Quantum bond vibrations in a C₁₄H₁₂²⁺ skeleton with one six-membered ring and one eight-membered ring

In a Su–Schrieffer–Heeger model without Coulomb terms, 12 π electrons in all, each of spin ½, move on 14 carbon atoms, bonded along 1–2–3–4–5–6–7–2, 5–13–12–11–10–9–8–6, 10–14. The one-electron matrix h has −t on each of the 15 bonds, and each t is the coordinate of its own untruncated oscillator, with the potential (t − 1)²/κ and the quantum ω. In units of an unstrained bond's hopping, κ = 1 and ω = 0.1. Enclose the ground energy E, counted from the free oscillators' zero-point energy.

Bounds are rounded outwards (lower ones down, upper ones up), and both terms of a bond's energy are rounded so as to lower it. The tables' gaps come from the printed numbers.

At t = 1, det(x + h) = (x − 1)(x + 1)(x¹² − 14x¹⁰ + 71x⁸ − 158x⁶ + 142x⁴ − 28x² + 1). The occupied Hückel levels are −2.326, −1.938, −1.576, −1.449, −1.000, −0.454, which before rounding give −17.485. A Lewis structure that doubles 1–2, 3–4, 5–13, 6–7, 8–9, 10–14, at t = 2, gives E ≤ −6·3 = −18.

At any geometry the electrons' energy is at least −tr|X| − 2μ, with X = h − μ, and tr|X| ≤ tr(A + XA⁻¹X)/2 for every matrix A > 0. That is quadratic in the t's, so H lies above a set of softened harmonic oscillators. For μ = 0 and a diagonal A, each atom adds −A/2. A bond gains −ct², with c the mean of 1/A on its two atoms, and its ground energy is −c/(1 − κc) + (ω/2)(√(1 − κc) − 1).
A = 2.5, as in McClelland's bound, gives E ≥ −14·1.25 − 15(0.6667 + 0.0113) = −27.67. Better, take A = 1.8 on the two atoms with one bond, 2.4 on the eight atoms with two bonds and 2.9 on the four atoms with three bonds:
two bonds of type 1–3: c = 235/522, 1 − κc = 287/522, energy −0.8189 − 0.013
four bonds of type 2–2: c = 5/12, 1 − κc = 7/12, energy −0.7143 − 0.0119
eight bonds of type 2–3: c = 265/696, 1 − κc = 431/696, energy −0.6149 − 0.0107
one bond of type 3–3: c = 10/29, 1 − κc = 19/29, energy −0.5264 − 0.0096
So E ≥ −(2·1.8 + 8·2.4 + 4·2.9)/2 − 2·0.8319 − 4·0.7262 − 8·0.6256 − 1·0.536 = −27.3094.

From above, relaxing the bonds to t = 1 + κp, with p the bond order, moves the levels to −3.62, −3.04, −2.50, −2.27, −1.70, −1.03, at an elastic cost of 5.474. From the unrounded levels, that determinant gives E ≤ −22.877, and mixing in states with one phonon and one electron–hole pair gives E ≤ −22.947 (20 ms). The unrounded levels' HOMO–LUMO gap goes from 0.240 to 0.702. The tables give upper minus lower bound relative to the upper bound's gain over Hückel, here 5.462. The choice A = |X|, with μ at the Fermi level, makes the inequality exact at one geometry. At the relaxed one its diagonal is 1.45, 2.60, 2.08, 2.19, 2.39, 2.45, 2.02, 2.14, 2.11, 2.56, 1.92, 2.22, 2.01, 1.59. The first two rows are worked above, and the last bound is a separate certificate with a full matrix A.
A | E ≥ | gap
a number | −27.67 | 86%
by number of bonds | −27.3094 | 80%
|X| with every t ≈ 1.58 | no bound: the oscillators are unstable | undefined
|X| at the relaxed geometry | no bound: the oscillators are unstable | undefined
optimized (40 ms) | −23.286 | 6.2%

The optimized A leaves frequencies of 0.19, 0.23, 0.25, 0.34, 0.43, 0.48, 0.49, 0.58, 0.60, 0.62, 0.70, 0.73, 0.75, 0.77, 0.78 times ω. Against the determinant it loses 0.409, 13% of that in the potential's minimum and 87% in zero-point energy, while the phonon admixture gains 0.070. Uncertified:
bonds | Hückel p | relaxed t | mean t in the lower bound
1–2 | 0.61 | 1.66 | 1.67
2–3 | 0.52 | 1.49 | 1.46
2–7 | 0.54 | 1.50 | 1.50
3–4 | 0.69 | 1.72 | 1.73
4–5 | 0.59 | 1.58 | 1.55
5–6 | 0.51 | 1.53 | 1.48
5–13 | 0.45 | 1.39 | 1.47
6–7 | 0.64 | 1.70 | 1.65
6–8 | 0.43 | 1.32 | 1.40
8–9 | 0.82 | 1.90 | 1.80
9–10 | 0.40 | 1.29 | 1.36
10–11 | 0.50 | 1.49 | 1.46
10–14 | 0.75 | 1.81 | 1.75
11–12 | 0.61 | 1.59 | 1.62
12–13 | 0.68 | 1.73 | 1.66

one change | range of relaxed t | E ≥, relaxed A | E ≥, optimized A | E ≤ | gap
ω = 0.03 | as above | unstable | −23.027 | −22.899 | 2.4%
ω = 0.3 | as above | unstable | −23.928 | −23.065 | 15%
ω = 0.5 | as above | unstable | −24.493 | −23.164 | 23%
ω = 1 | as above | unstable | −25.743 | −23.359 | 41%
κ = 0.1 | 1.04 to 1.08 | −18.077 | −18.075 | −18.027 | 8.9%
κ = 0.2 | 1.07 to 1.17 | −18.665 | −18.659 | −18.569 | 8.3%
κ = 0.3 | 1.11 to 1.26 | −19.250 | −19.239 | −19.113 | 7.7%
κ = 1.2 | 1.33 to 2.09 | unstable | −24.454 | −24.052 | 6.1%
κ = 1.5 | 1.39 to 2.39 | unstable | −26.229 | −25.718 | 6.2%